The head of the 3 ← 0 band of ¹⁵N¹⁹F

For the ³Σ⁻ state of ¹⁵N¹⁹F, with electron spin ignored, let ρ = r/(1.321 Å) > 0 be the scaled bond length and z = 1 − 1/ρ. At rotational quantum number J, in cm⁻¹,

H_J = 1.152(−d²/dρ² + J(J + 1)/ρ²) + V, V = 276100z² − 249000z³ − 205000z⁴ − 498000z⁵ + 3600000z⁶.

The constant B = 1.152 belongs to the reduced mass 8.3821 u. V was fitted to CCSD(T)/def2-TZVPP energies from 1.12 to 1.70 Å (rms error 9 cm⁻¹ about its unrounded minimum) and made to keep a single well outside that range; the rounded numbers define H_J.

Its eigenvalues are E(v, J), v = 0, 1, …. The R branch has lines R(J) = E(3, J + 1) − E(0, J). Find a J at which they stop rising and turn back, and prove it. All claims are about this model, not about experiment.

Bounds, including derived ones, are rounded outwards (lower ones down, upper ones up). Widths come from the rounded bounds, not all of which are printed.

An uncertified grid solution has rotational constants B₀ = 1.14524 and B₃ = 1.10412. With m = J + 1 the lines are then near 3269.84 + 2.24936m − 0.04112m², highest at J ≈ 26.4. The centrifugal term −4Dm³, with D = 1.152²/276100 = 4.81×10⁻⁶, moves this to 25.8, and the grid's own lines peak at J = 26. A proof needs opposite signs for

R(26) − R(25) = E(3, 27) − E(3, 26) − E(0, 26) + E(0, 25),
R(27) − R(26) = E(3, 28) − E(3, 27) − E(0, 27) + E(0, 26).

Upper bounds alone decide neither. Sharp lower bounds up to v = 3 need a rough one on v = 4. Sturm's theorem gives V ≥ 198600(z − 0.002)² − 3 on z < 1. This Kratzer potential has the exact levels 198600·0.998²·(1 − g/n²) − 3, with g = 198600/1.152 = 172395.833 and n = v + ½ + √(g + (J + ½)²). Hence E(4, 25) ≥ 4935 (n = 420.488081), E(4, 26) ≥ 4992 (n = 420.550578), E(4, 27) ≥ 5052 (n = 420.615469) and E(4, 28) ≥ 5114 (n = 420.682752).

At J = 27, the 4 functions ρ^(478.2 + k) exp(−470ρ), k = 0, 1, 2, 3, have Ritz values θ = 1424.716, 2523.829, 3604.187, 4666.145, rounded up. The residuals (H − θᵢ)φᵢ of the Ritz vectors have the Gram matrix

G ≈ [103.476, −434.523, 96.2878, −24.3240; −434.523, 1888.26, −933.998, 515.076; 96.2878, −933.998, 4721.39, −2279.33; −24.3240, 515.076, −2279.33, 9068.01].

The distances to 5052 are d = 3627.28, 2528.17, 1447.81, 385.855. Lehmann's lower bounds are the eigenvalues of the matrix form of Temple's formula,

θᵢδᵢⱼ − Gᵢⱼ/√(dᵢdⱼ) ≈ [1424.687, 0.143, −0.042, 0.021; 0.143, 2523.082, 0.488, −0.522; −0.042, 0.488, 3600.926, 3.050; 0.021, −0.522, 3.050, 4642.644],

namely E(0, 27) ≥ 1424.686, E(1, 27) ≥ 2523.081, E(2, 27) ≥ 3600.917 and E(3, 27) ≥ 4642.652.

The table's first two rows take their upper bounds from ρ^478.2 to ρ^481.2, times exp(−470ρ), and each later row adds one power at either end. Widths of enclosures are relative to 2B = 2.304, the spacing of lines near the band's origin. Bounds that are not printed are kept to 6 decimals. Lehmann's times leave out optimizing the Kratzer potential and the exponents.

lower bounds | width of E(0, 27) | width of E(3, 27) | R(26) − R(25) | R(27) − R(26) | time
Kratzer | 3960% | 23200% | [−625, 626] | [−625, 625] | 200 ms
Lehmann, 4 functions | 1.3% | 1020% | [−24, 24] | [−24, 24] | 30 ms
Lehmann, 6 functions | 0.0027% | 932% | [−22, 22] | [−22, 22] | 20 ms
Lehmann, 8 functions | 4.3×10⁻⁵% | 2.3% | [−0.03, 0.09] | [−0.12, 0.00] | 30 ms
Lehmann, 10 functions | 4.3×10⁻⁵% | 0.12% | [0.0251, 0.0303] | [−0.0608, −0.0549] | 40 ms
Lehmann, 12 functions | 4.3×10⁻⁵% | 0.0021% | [0.027802, 0.027898] | [−0.05778, −0.05767] | 50 ms

Both signs are first decided with 10 functions. The last row gives

J | E(0, J) | E(3, J + 1) | R(J)
25 | [1304.013350, 1304.013351] | [4604.191059, 4604.191105] | [3300.177708, 3300.177755]
26 | [1363.227713, 1363.227714] | [4663.433271, 4663.433319] | [3300.205557, 3300.205606]
27 | [1424.692009, 1424.692010] | [4724.839844, 4724.839894] | [3300.147834, 3300.147885]

So the R branch of ¹⁵N¹⁹F turns back at J = 26, about 30.4 cm⁻¹ above the band's origin. Both estimates name the right line.

Gaps and ratios use the printed bounds unless stated. Intermediate decimals and uncertified values are each rounded from full precision, but the formula for the lines and both estimates of J use the printed constants.